Barta's bound for the XY model on a 13-site fragment of the honeycomb lattice

For 13 spins 1/2, H = Σ (SᵢˣSⱼˣ + SᵢʸSⱼʸ) over 14 bonds: 1–4, 2–3, 2–6, 3–7, 4–5, 4–8, 6–9, 7–8, 7–10, 8–11, 9–10, 10–12, 11–13, 12–13. Bound the lowest energy E with total Sᶻ = 1/2, and the step from E to the lowest energy with Sᶻ = 3/2.

Bounds are rounded outwards (lower ones down, upper ones up) unless marked “about”, and the stars' minima are rounded down. Errors and the step's range come from the printed bounds.

Rotating the sublattice {2,4,7,9,11,12} by π about z (Marshall) makes every exchange element −1/2, so E ≥ min Hψ/ψ for any ψ > 0 on the 1716 configurations with 6 spins down. If a counts antiparallel bonds, ψ = 1 has Hψ/ψ = −0.5a. As a is at most 14 and averages 14×2×6×7/(13×12) = 98/13, −7 ≤ E ≤ −3.769.

Take ψ = tᵃ with t = 1.18. Exchanging an antiparallel bond's spins adds −½t^(the change in a) to the diagonal energy. The worst configuration at each a:
a | configurations | down spins of the worst | Hψ/ψ
14 | 1 | {2,4,7,9,11,12} | −½(7t⁻² + 4t⁻³ + 3t⁻⁴) ≥ −4.505
13 | 3 | {3,4,6,8,10,13} | −½(2 + t⁻¹ + 6t⁻² + 3t⁻³ + t⁻⁴) ≥ −4.750
12 | 14 | {3,4,6,10,11,12} | −½(2 + 3t⁻¹ + 7t⁻²) ≥ −4.785
11 | 66 | {2,4,8,9,10,13} | −½(6 + 2t⁻¹ + 3t⁻²) ≥ −4.925
10 | 143 | {2,4,8,9,11,12} | −½(t⁴ + 4 + 2t⁻¹ + 3t⁻²) ≥ −4.895
9 | 303 | {2,4,6,8,10,12} | −½(2t² + t + 5 + t⁻¹) ≥ −4.907
8 | 353 | {2,4,6,8,12,13} | −½(t³ + 3t² + 3 + t⁻¹) ≥ −4.834
7 | 319 | {1,3,7,9,10,11} | −½(t³ + 4t² + 1 + t⁻¹) ≥ −4.531
6 | 284 | {1,7…11} | −½(2t³ + 3t² + 1) ≥ −4.232
5 | 166 | {6…11} | −½(t⁴ + 2t³ + 2t²) ≥ −4.005
4 | 51 | {2,3,6,7,8,11} | −½(2t⁴ + 2t²) ≥ −3.332
3 | 11 | {7,8,10,11,12,13} | −½(t⁴ + 2t³) ≥ −2.613
2 | 2 | {2,3,6,7,9,10} | −½(t⁴ + t³) ≥ −1.791
So E ≥ −4.925. Raising t worsens the row a = 9, and lowering it a = 11. Numerically, those values of a hold 26% and 16% of the true state's weight.

For comparison, a star of d bonds with Sᶻ = m has its lowest level at −Δ/4 − ½√((d+1)²/4 + (Δ² − 1)m²) if |m| ≤ (d − 1)/2, where Δ = 0 is the zz coupling. Its polarized states, at Δd/4, lie higher. H is the sum of the stars of 2 and 3 bonds around {2,4,7,9,11,12}, with the minima −½√(1.5² − 1×0.5²) and −4/4, so E ≥ −4×0.708 − 2×1 = −4.832.

The eigenvector certifies −4.31168 ≤ E ≤ −4.31167. Barta's and Rayleigh's bounds, each optimized, with parameters counted after symmetry and errors relative to that upper end:
  tᵃ (1 parameter): −4.916 (14%) and −4.184 (3.0%)
  a factor per bond and site (24 parameters): −4.699 (9.0%) and −4.219 (2.1%)
  + pairs at distance 2 (42 parameters, 0.5 s): −4.491 (4.2%) and −4.295 (0.39%)
  + all pairs (66 parameters, 1 s): −4.398 (2.0%) and −4.3080 (0.085%)
Rayleigh's best t is about 1.276, and at its unrounded value Barta's bound is about −5.4.

With 5 spins down, such functions give [−4.205, −4.1229]. So by them alone the step lies between −4.205 + 4.308 = 0.103 and −4.1229 + 4.398 = 0.2751. That sector's eigenvector certifies [−4.12502, −4.12501], and the two eigenvectors narrow the difference to [0.18665, 0.18667].